A biaxial molecular magnet of spin 9/2 in a field along its hard axis: bounds from sums of squares

A giant spin has the anisotropy D S_z² + E′(S_x² − S_y²), with D = −1 and E′ = 0.2, so that z is its easy axis and x its hard one. The Zeeman field is (10, 0, 0). On the 10 states of S = 9/2, with [S_x, S_y] = iS_z,
H = 0.2 S_x² − 0.2 S_y² − S_z² − 10 S_x.
Bound the lowest eigenvalue E.

Bounds are rounded outwards (lower ones down, upper ones up). Gaps and percentages come from the printed numbers, unless stated otherwise.

A coherent state along the unit vector n has ⟨S_x²⟩ = 18 n_x² + 2.25, so ⟨H⟩ = 3.6 n_x² − 3.6 n_y² − 18 n_z² − 45 n_x − 2.25. At n = (1, 0, 0), E ≤ −43.650. At the unrounded minimum the curvatures of ⟨H⟩/S are 0.4000 and 6.800, so harmonic fluctuations would lower its −43.6500 by (√6.800 − √0.4000)²/4, to −44.6254 (uncertified). With m the projection on the unrounded best n, the states m = 7/2 and 5/2 lie 3.60 and 8.80 above m = 9/2, and |⟨9/2|H|5/2⟩| ≈ 2.40. Mixing m ≥ 5/2 gives E ≤ −44.2619 and m ≥ 1/2 gives E ≤ −44.3159.

Berezin–Lieb. H is an integral over coherent-state projectors, which resolve the identity, of a function found by S_x → 5.5 n_x and S_x² → 5.5·6 n_x² − 2.75. So E is at least that function's minimum on the sphere. The function is 6.6 n_x² − 6.6 n_y² − 33 n_z² − 55 n_x + 2.75. Adding 33 (n² − 1) and completing squares, E ≥ 2.75 − 33 − 27.5²/39.6 ≥ −49.348.

Real squares. Adding 1 times the Casimir S_x² + S_y² + S_z² = 24.75 gives H + 24.75 = 1.2 S_x² + 0.8 S_y² − 10 S_x. Completing each square, E ≥ −24.75 − 5²/1.2 ≥ −45.584. Equality would need the sharp values S_x ≈ 4.17 and S_y = 0, against ΔS_y ΔS_z ≥ |⟨S_x⟩|/2 ≈ 2.085.

Complex squares are positive too, and bring in the commutators:
A = 1.243 S_x − 4.905, A†A = 1.545049 S_x² − 12.19383 S_x + 24.059025,
B = 0.043 S_z − 0.19 iS_y, B†B = 0.0361 S_y² + 0.001849 S_z² − 0.00817 S_x.
With 1.043 times the Casimir,
H + 25.81425 = 1.243 S_x² + 0.843 S_y² + 0.043 S_z² − 10 S_x = A†A/1.243 + B†B/0.043 + r S_y² − 4.905²/1.243,
where r = 0.843 − 0.19²/0.043 ≈ 0.0035 > 0. So E ≥ −25.81425 − 4.905²/1.243 ≥ −45.170.

Diagonalization gives E ≤ −44.317257, which is about 0.667 below the best coherent state's −43.6500. Gaps are shares of that 0.667. The ground state's unrounded moments give ⟨A†A/1.243⟩ ≈ 0.58, ⟨B†B/0.043⟩ ≈ 0.27 and ⟨r S_y²⟩ ≈ 0.0037. The harmonic estimate is too low by 46%. The best sums of squares of polynomials of degree d in the spin give these bounds, beside the (uncertified) moments of their dual solutions. Each row has its own certificate, which isn't printed, so d = 1 can beat the rounded squares above.
d | operators | E ≥ | gap | ⟨S_x²⟩ | ⟨S_y²⟩ | ⟨S_z²⟩ | ⟨S_x⟩ | time
1 | 4 | −45.168316 | 128% | 15.57 | 0.45 | 8.73 | 3.95 | 20 ms
2 | 9 | −44.317427 | 0.025% | 19.20 | 1.08 | 4.48 | 4.35 | 50 ms
3 | 16 | −44.317258 | 0.00015% | 19.20 | 1.08 | 4.47 | 4.35 | 0.1 s
exact | – | −44.317258 | – | 19.20 | 1.08 | 4.47 | 4.35 | –

For other spins, with the linear terms multiplied by S/4.5, the energy, that scale and each method's gap are below. The row S = 9/2 uses the figures above, and the others unrounded ones.
S | E ≤ | scale | Berezin–Lieb | real squares | d = 1 | d = 2
2 | −9.454 | 0.165 | 1857% | 399% | 262% | ≤0.01%
9/2 | −44.317 | 0.667 | 754% | 190% | 128% | 0.025%
9 | −171.102 | 1.87 | 443% | 119% | 86% | 0.11%
18 | −671.115 | 4.26 | 345% | 99% | 80% | 0.40%